Inner projections for two particles on a sphere around a magnetic monopole, with van der Waals repulsion

Two charged particles on a sphere that is pierced evenly by six flux quanta have H = ½(π₁² + π₂²) + V, with V = 100/r⁶ along the chord r, for unit radius. The π are kinetic momenta, every Landau level is kept, and there is no Zeeman term. E is the lowest level with total angular momentum 0, whose states are spatially symmetric.

Bounds are rounded outwards (lower ones down, upper ones up). Gaps come from the printed numbers.

Write the state as f(r) times the free state in the lowest Landau level. On f, H = 3 + K + V, and means ⟨…⟩ have the weight r¹³ on [0, 2]. Here Krᵏ = ¼k(k + 14) rᵏ − k(k + 12) rᵏ⁻², so Kr = −13/r + (15/4)r and Kr² = −28 + 8r². Its levels are 0, 8, 18, … ⟨Krᵏ⟩ = 0 and ⟨r⟩ = 28/15 give ⟨r⁻¹⟩ = 7/13, ⟨r²⟩ = 7/2, ⟨r³⟩ = 112/17, ⟨r⁴⟩ = 112/9, ⟨r⁵⟩ = 448/19, ⟨r⁶⟩ = 224/5, ⟨r⁷⟩ = 256/3, ⟨r⁸⟩ = 1792/11, ⟨r⁹⟩ = 7168/23 and ⟨r¹⁰⟩ = 1792/3.

Schwarz's inequality gives V ≥ |g⟩⟨g|/⟨g²/V⟩ for any g. Choosing g = (K − ε)f makes this weaker repulsion solvable: it lifts as many of K's levels above ε as the quadratic form G = ⟨fg⟩ + ⟨g²/V⟩ has negative directions. Try f = 1, with Kf = 0 and 1/V = r⁶/100:
⟨r⁶f²⟩ = ⟨r⁶⟩ = 224/5.
So G = (56/125)ε² − ε, negative from 0 to 2.232. Hence E − 3 ≥ 2.232.

At ε = 2.46, one level must be lifted:
f = 1 − 1.06r + 0.106r²
g = 13.78/r − 5.428 − 1.3674r + 0.58724r²
⟨fg⟩ ≈ ⟨13.78/r − 20.0348 + 5.84696r + 1.461316r² − 0.7674188r³ + 0.06224744r⁴⟩ ≈ −0.867169
⟨g²/V⟩ ≈ ⟨1.898884r⁴ − 1.4959568r⁵ − 0.0822236r⁶ + 0.31028829r⁷ − 0.045052947r⁸ − 0.01605984r⁹ + 0.0034485082r¹⁰⟩ ≈ 0.867077.
G ≈ −0.000092 < 0, so E − 3 ≥ 2.46. Bazley's projection on 1, 2, 4, 8 and 16 of K's eigenfunctions gives 2.232, 2.4524, 2.460537, 2.46063390 and 2.460634111.

Building f from the first n of 1, r, r², …, with Rayleigh–Ritz in the same, encloses E − 3. Gaps are relative to V's shift of this level, about 2.46.
n | lower | upper | gap | time
2 | 2.4591 | 2.4614 | 0.093% | 9 ms
3 | 2.4602 | 2.4614 | 0.049% | 10 ms
4 | 2.46052 | 2.46070 | 0.0073% | 10 ms
6 | 2.4606315 | 2.4606392 | 0.00031% | 20 ms
8 | 2.46063405 | 2.46063449 | 1.8×10⁻⁵% | 30 ms
12 | 2.4606341099 | 2.4606341133 | 1.4×10⁻⁷% | 70 ms
So, with Bazley's lower bound, 5.460634111 ≤ E ≤ 5.4606341133.